Is there a gap in a qutrit chain with the moves 01 ↔ 10 and 20 ↔ 22?

Each site of an infinite chain has the states |0⟩, |1⟩, |2⟩, and H = Σhᵢ, where hᵢ acts on 2 consecutive sites as P₁ + P₂ + (1/2)P₃, with orthogonal projectors on
P₁: 3|01⟩ − 2|10⟩
P₂: |20⟩ + |22⟩
P₃: |21⟩
Bound Δ, the infimum of the positive spectrum over all finite defects and domain walls between zero-energy states.

All bounds are rounded outwards (lower ones down, upper ones up). The percentage width comes from the printed bounds, as does the percentage after “at least”, which is rounded down.

The moves conserve the count N(1). Up to period 3, the repeating patterns on which no term acts are 0 and 1.

Upper bounds. H maps a finite defect in such patterns only to other shapes and positions of it, and any positive level among these is at least Δ (z is the Bloch phase per step, tried at ±1). A search of hundreds of defects for low levels gave these examples:
- …000 201212 111…, …000 221212 111… and …000 210212 111… form a closed class, which stays in place. On it 26H = [[57,13,−12], [13,52,0], [−12,0,47]]. Here the lowest level is at most 1.348, a root of 104x³ − 624x² + 1196x − 733.
- …000 2012 111…, …000 2212 111… and …000 2102 111… form a closed class, which stays in place. On it 26H = [[44,13,−12], [13,39,0], [−12,0,34]]. Here the lowest level is at most 0.8471, a root of 52x³ − 234x² + 325x − 139.
- …000 1 000… only hops, in steps of 1. On it 13H = 13 − 6z − 6z⁻¹. At z = 1 this is 1/13.
- …000 2 000… reaches more than 1000 shapes. Keeping 3, 10, 40, 200, 1000 of them, always adding the narrowest neighbour (widths up to 3, 5, 7, 9, 11), and minimizing ⟨H²⟩/⟨H⟩, which ignores zero modes, gives Δ ≤ 0.260, 0.125, 0.0785, 0.0580, 0.0494.

On 3 sites, h₁+h₂ splits the strings on which it acts into connected classes:
001 010 100 (and 1 more with this spectrum): [[9,−6,0], [−6,13,−6], [0,−6,4]]/13, eigenvalues 0, 7/13, 19/13
012 102 (and 2 more with this spectrum): [[9,−6], [−6,4]]/13, eigenvalues 0, 1
021 (and 3 more with this spectrum): 1/2
200 202 220 222: [[1,0,1,0], [0,1,0,1], [1,0,2,1], [0,1,1,2]]/2, characteristic polynomial x(x − 1)(2x² − 4x + 1), eigenvalues 0, (2 − √2)/2, 1, (2 + √2)/2
201 210 221: [[31,−12,13], [−12,21,0], [13,0,26]]/26, characteristic polynomial 104x³ − 312x² + 260x − 57, eigenvalues 0.347, 0.902, 1.75

Lower bounds. Let εₘ be the least nonzero level of m consecutive terms with open ends. Terms more than 1 apart commute, so their products are ≥ 0, and ‖h‖ ≤ 1. Squaring the block and adding its translates, as Knabe did, then gives Δ ≥ (mεₘ − 1)/(m − 1), which no length below makes positive. More flexibly, a semidefinite program makes Σᵢⱼhᵢhⱼ/(m − |i − j|) − γΣhᵢ/m + Y⊗1 − 1⊗Y ≥ 0 on the block, where Y acts on the excited states of m − 1 terms, within each class of strings that they connect. Over all translates Y cancels and only distant products are missing, so H² ≥ γH and Δ ≥ γ.
m | largest matrix | εₘ ≥ | in the class of | unknowns in Y | γ | seconds
2 | 4 | 0.2928 | 200 | 3 | fails (≈ −0.41) | 0.02
3 | 8 | 0.1453 | 2000 | 25 | fails (≈ −0.035) | 0.05
4 | 16 | 0.1002 | 20000 | 152 | 0.00418 | 0.3
5 | 32 | 0.0781 | 200000 | 832 | 0.0202 | 1
6 | 64 | 0.0659 | 2000000 | 4383 | 0.0268 | 17
7 | 128 | 0.0582 | 20000000 | – | not run | 0.6

What mattered at m = 5. Each version of that inequality is limited by a worst block state (uncertified), whose products at distance 0, 1, … add up to about the best γ, in units of its energy. With Y = 0 it has 10, 26, 28, 26, 10% of its energy on successive terms, whereas Y forces equal shares.
version | % of its energy in the leading parts of h | products by distance | γ
Y = 0 | P₂: 100 | 1.000, −1.231, 0.109, 0.007, 0.001 | none
no products beyond distance 1 | P₂: 100 | 1.000, −1.176 | none
full | P₂: 100 | 1.0000, −1.0866, 0.0945, 0.0101, 0.0022 | 0.0202

So 0.0268 ≤ Δ ≤ 0.0494, a width of 46% of the upper bound. The level ε₇ exceeds Δ by at least 17%.